Closed walks for free fermions on an infinite decorated chain of four sites per cell

Each site has one fermion mode, and the number of particles is free. H is the sum of h over all shifts of the site numbers by multiples of 4. Enclose the ground-state energy per cell, e₀, for
  (a) h = (−2c₁†c₃ − c₁†c₄ + c₂†c₄ − 2c₂†c₆ + c₂†c₇ − c₃†c₄ − 2c₃†c₆ − c₄†c₈ + h.c.)
  (b) h = (−c₁†c₃ − c₁†c₄ − c₂†c₄ + c₂†c₆ − c₂†c₇ − c₃†c₄ − c₃†c₆ − c₄†c₈ + h.c.)
  (c) h = (−c₁†c₃ − 2c₁†c₄ + c₂†c₄ + c₂†c₆ − 2c₂†c₇ − c₃†c₄ + c₃†c₆ − 2c₄†c₈ + h.c.) + c₁†c₁ − c₂†c₂ − c₃†c₃ + c₄†c₄

Bounds, including intermediate ones, are rounded outwards (lower ones down, upper ones up). Percentages come from the rounded numbers as printed.

(a) Let T be the one-particle matrix, with traces per cell. Filling its negative levels gives e₀ = (tr T − S)/2, with S = tr |T|. S is bounded through the traces of powers of T, which are sums over closed walks. Here tr T = 0. Applied to each site's unit vector, T, T² and T³ give the nonzero amplitudes (with × marking repeats)
  site 1: {−2, −1}, {−2, −1, 1 ×3, 2, 4, 5}, {−22, −9, −8, −4 ×2, −2 ×2, −1 ×4, 1 ×2, 2, 4 ×4}
  site 2: {−2 ×3, 1 ×2}, {−4, −2 ×2, −1 ×2, 1, 2 ×2, 4 ×2, 14}, {−40 ×2, −33, −8, −4 ×2, −2, −1, 1, 2 ×3, 4 ×2, 8, 18, 19}
  site 3: {−2 ×2, −1, 1}, {−2 ×3, −1, 1 ×2, 2 ×2, 4, 10}, {−33, −22, −11, −6 ×2, −4 ×2, −2 ×4, 1, 2 ×2, 4 ×4, 7, 18}
  site 4: {−1 ×4, 1}, {−4, −1 ×2, 1 ×4, 2 ×3, 5}, {−11, −10 ×2, −9, −4 ×3, −2 ×3, −1 ×5, 2 ×2, 7, 8, 19}
Their squared norms add up to tr T² = 5 + 14 + 10 + 5 = 34, tr T⁴ = 53 + 263 + 139 + 59 = 514 and tr T⁶ = 743 + 5184 + 2260 + 949 = 9136. By Hölder's inequality, √((tr T²)³/tr T⁴) ≤ S ≤ √(n tr T²) for n sites. That is √(34³/514) ≤ S ≤ √(4·34), or 8.7445 ≤ S ≤ 11.6620.

By the rows' sums of absolute values, every level has a size x between 0 and 8. Sum over the levels a polynomial that is nonnegative there, and whose only odd power is x:
  (x − 3)²(8 − x)(x + 14) = −x⁴ + 139x² − 726x + 1008, so S ≤ (−514 + 139·34 + 1008·4)/726 = 1374/121 ≤ 11.3554
  (x² − 6x + 7)²(x² + 12x + 43) = x⁶ − 51x⁴ + 1191x² − 3024x + 2107, so S ≤ (9136 − 51·514 + 1191·34 + 2107·4)/3024 = 7961/756 ≤ 10.5305
  x(x − 4)²(8 − x)(x² + 16x + 72) = −x⁶ + 104x⁴ − 3712x² + 9216x, so S ≥ (9136 − 104·514 + 3712·34)/9216 = 853/96 ≥ 8.8854
Finally, e₀ = −S/2.

Hence −5.2653 ≤ e₀ ≤ −4.4427, a gap of 19% of the upper bound's depth below the spectrum's mean (at 0). A grid of wavevectors gives −5.041 (uncertified).

(b) Here tr T = 0. Applied to each site's unit vector, T, T² and T³ give the nonzero amplitudes
  site 1: {−1 ×2}, {1 ×7, 2}, {−6, −5, −2 ×5, −1 ×8, 1 ×3}
  site 2: {−1 ×3, 1 ×2}, {−1 ×3, 1 ×5, 2 ×2, 5}, {−9 ×2, −7, −2 ×4, −1 ×5, 1 ×3, 3 ×2, 8 ×2}
  site 3: {−1 ×4}, {−1 ×3, 1 ×4, 2 ×2, 4}, {−9 ×2, −8, −5, −2 ×7, −1 ×5, 1 ×2}
  site 4: {−1 ×5}, {1 ×8, 2 ×2, 5}, {−10 ×2, −8, −7, −6, −2 ×7, −1 ×8}
So tr T² = 2 + 5 + 4 + 5 = 16, tr T⁴ = 11 + 41 + 31 + 41 = 124 and tr T⁶ = 92 + 381 + 286 + 385 = 1144. By Hölder's inequality, √(16³/124) ≤ S ≤ √(4·16), or 5.7473 ≤ S ≤ 8.

Now x ≤ 5:
  (x − 2)²(5 − x)(x + 9) = −x⁴ + 57x² − 196x + 180, so S ≤ (−124 + 57·16 + 180·4)/196 = 377/49 ≤ 7.6939
  (x² − 4x + 3)²(x² + 8x + 19) = x⁶ − 23x⁴ + 235x² − 384x + 171, so S ≤ (1144 − 23·124 + 235·16 + 171·4)/384 = 57/8 = 7.125
  x(2x − 5)²(5 − x)(8x² + 80x + 225) = −32x⁶ + 1300x⁴ − 18125x² + 28125x, so S ≥ (32·1144 − 1300·124 + 18125·16)/28125 ≥ 5.8811
Finally, e₀ = −S/2.

Hence −3.5625 ≤ e₀ ≤ −2.9405, a gap of 21% of the upper bound's depth below the spectrum's mean (at 0). A grid of wavevectors gives −3.388.

(c) Here tr T = 0. Applied to each site's unit vector, T, T² and T³ give the nonzero amplitudes
  site 1: {−2, −1, 1}, {−3, −2, −1, 2 ×2, 4 ×2, 6}, {−35, −10, −8 ×4, −6, −4, −1, 2 ×3, 5, 9, 10, 12}
  site 2: {−2, −1, 1 ×4}, {−2 ×7, −1 ×3, 1 ×2, 2, 4, 9}, {−26, −23, −9, −4, −3 ×3, −1 ×3, 2 ×3, 3 ×2, 5, 6 ×2, 13 ×2, 16, 17}
  site 3: {−2, −1 ×3, 1}, {−2 ×5, 1, 2 ×2, 3, 4, 8}, {−26, −22, −18, −10, −6, −3 ×3, −2 ×2, −1, 2 ×5, 6 ×4, 16}
  site 4: {−2 ×3, −1, 1 ×2}, {−4 ×2, −3, −2, 1, 2, 3, 4 ×4, 15}, {−52 ×2, −35, −18, −9, −8 ×4, −3 ×2, −1, 2, 9, 12 ×3, 17, 35}
So tr T² = 6 + 9 + 8 + 15 = 38, tr T⁴ = 90 + 134 + 118 + 348 = 690 and tr T⁶ = 1996 + 2342 + 2076 + 9344 = 15758. By Hölder's inequality, √(38³/690) ≤ S ≤ √(4·38), or 8.9176 ≤ S ≤ 12.3289.

Now x ≤ 9:
  (x − 3)²(9 − x)(x + 15) = −x⁴ + 162x² − 864x + 1215, so S ≤ (−690 + 162·38 + 1215·4)/864 = 1721/144 ≤ 11.9514
  (x² − 7x + 10)²(x² + 14x + 59) = x⁶ − 68x⁴ + 2211x² − 6860x + 5900, so S ≤ (15758 − 68·690 + 2211·38 + 5900·4)/6860 ≤ 11.1452
Finally, e₀ = −S/2.

Hence −5.5726 ≤ e₀ ≤ −4.4588, a gap of 25% of the upper bound's depth below the spectrum's mean (at 0). A grid of wavevectors gives −5.414.